Testing the harmonic approximation for a well between two plateaus

(a) A particle on the line has H = −d²/dx² + V with V = −4 tanh⁴x + (1/4) tanh³x + 8 tanh²x (ħ²/2m = 1). E₀ is its lowest energy. Let C be the estimate of E₀ from the harmonic approximation at the minimum of V. Prove or refute the claim E₀ ≥ C.
(b) As in (a), with V = −4 tanh⁴x + tanh³x + 8 tanh²x.

Bounds are rounded outwards (lower ones down, upper ones up), and in the proof C is rounded towards E₀. Gaps and percentages come from the rounded numbers as printed.

(a) Put t = tanh x ∈ (−1, 1), so that t′ = 1 − t² and V = −4t⁴ + t³/4 + 8t², which tends to 15/4 on the left and 17/4 on the right.

V has its least value 0 at t = 0, where its second derivative in x is 16. So C = √8 = 2√2 > 2.828.

Take ψ = φ = sech²x, so that ψ′/φ = −2t. Averaging over the normalized φ², (n + 4)⟨tⁿ⁺¹⟩ = n⟨tⁿ⁻¹⟩, so ⟨t²⟩ = 1/5, ⟨t³⟩ = 0 and ⟨t⁴⟩ = 3/35. Then
  kinetic = ⟨4t²⟩ = 4/5
  potential = ⟨−4t⁴ + t³/4 + 8t²⟩ = −12/35 + 8/5 = 44/35
and E₀ ≤ 4/5 + 44/35 = 72/35 < 2.058. That is less than C, so the claim is false.

A valid lower bound. For real W(x), integrating ‖ψ′ + Wψ‖² by parts gives H = A†A + U, with A = d/dx + W and U = V + W′ − W². As A†A ≥ 0, E₀ ≥ inf U, and a number lies under U if the difference can be written with no negative term. With W = bt³ + at, U = −b²t⁶ − (2ab + 3b + 4)t⁴ + t³/4 + (−a² − a + 3b + 8)t² + a, and inf U is largest near a = 2.00 and b = −0.678. For W = 2t − 27t³/40,
  W′ = 81t⁴/40 − 161t²/40 + 2 and W² = 729t⁶/1600 − 27t⁴/10 + 4t²
  U = −729t⁶/1600 + 29t⁴/40 + t³/4 − t²/40 + 2
  U − 997/500 = (t + 1)[(t + 1/3)²[(t − 1/6)²(461/800 − 729t/1600) + (1/32)(t + 71/240)² + 343/204800] + (7t/4800 + 29/8640)] + 3/8000 ≥ 0
so E₀ ≥ 997/500 = 1.994.

So 1.994 ≤ E₀ ≤ 2.058, a gap of 3.7% of the binding energy (1.71 below the continuum at 15/4). Numerically (uncertified) E₀ ≈ 2.0411. On the same scale the lower bound misses it by 2.8%, and the upper by 0.99%. C ≈ 2.8284 lies above the numerical E₀ by 46% of that scale.

(b) Put t = tanh x ∈ (−1, 1), so that t′ = 1 − t² and V = −4t⁴ + t³ + 8t², which tends to 3 on the left and 5 on the right.

V has its least value 0 at t = 0, where its second derivative in x is 16. So C = √8 = 2√2 > 2.828.

Take ψ = φ = e^(−x/8) (sech x)^(7/4), so that ψ′/φ = −7t/4 − 1/8. Averaging over the normalized φ², (n + 7/2)⟨tⁿ⁺¹⟩ = n⟨tⁿ⁻¹⟩ − (1/4)⟨tⁿ⟩, so ⟨t⟩ = −1/14, ⟨t²⟩ = 19/84, ⟨t³⟩ = −67/1848 and ⟨t⁴⟩ = 391/3696. Then
  kinetic = ⟨49t²/16 + 7t/16 + 1/64⟩ = 133/192 − 1/32 + 1/64 = 65/96
  potential = ⟨−4t⁴ + t³ + 8t²⟩ = −391/924 − 67/1848 + 38/21 = 2495/1848
and E₀ ≤ 65/96 + 2495/1848 = 4995/2464 < 2.028. That is less than C, so the claim is false.

A valid lower bound. With W = bt³ + at, U = −b²t⁶ − (2ab + 3b + 4)t⁴ + t³ + (−a² − a + 3b + 8)t² + a, and inf U is largest near a = 1.87 and b = −0.812. For W = 15t/8 − 7t³/8,
  W′ = 21t⁴/8 − 9t²/2 + 15/8 and W² = 49t⁶/64 − 105t⁴/32 + 225t²/64
  U = −49t⁶/64 + 61t⁴/32 + t³ − t²/64 + 15/8
  U − 3773/2048 = (t + 1/2)²[(t − 1/6)²[(t + 1)(245/192 − 49t/64) + 95/384] + (17/192 − 103t/3456)] + 45t²/1024 ≥ 0
so E₀ ≥ 3773/2048 > 1.842.

So 1.842 ≤ E₀ ≤ 2.028, a gap of 19% of the binding energy (0.986 below the continuum at 3). Numerically (uncertified) E₀ ≈ 2.0145. On the same scale the lower bound misses it by 17%, and the upper by 1.4%. C ≈ 2.8284 lies above the numerical E₀ by 83% of that scale.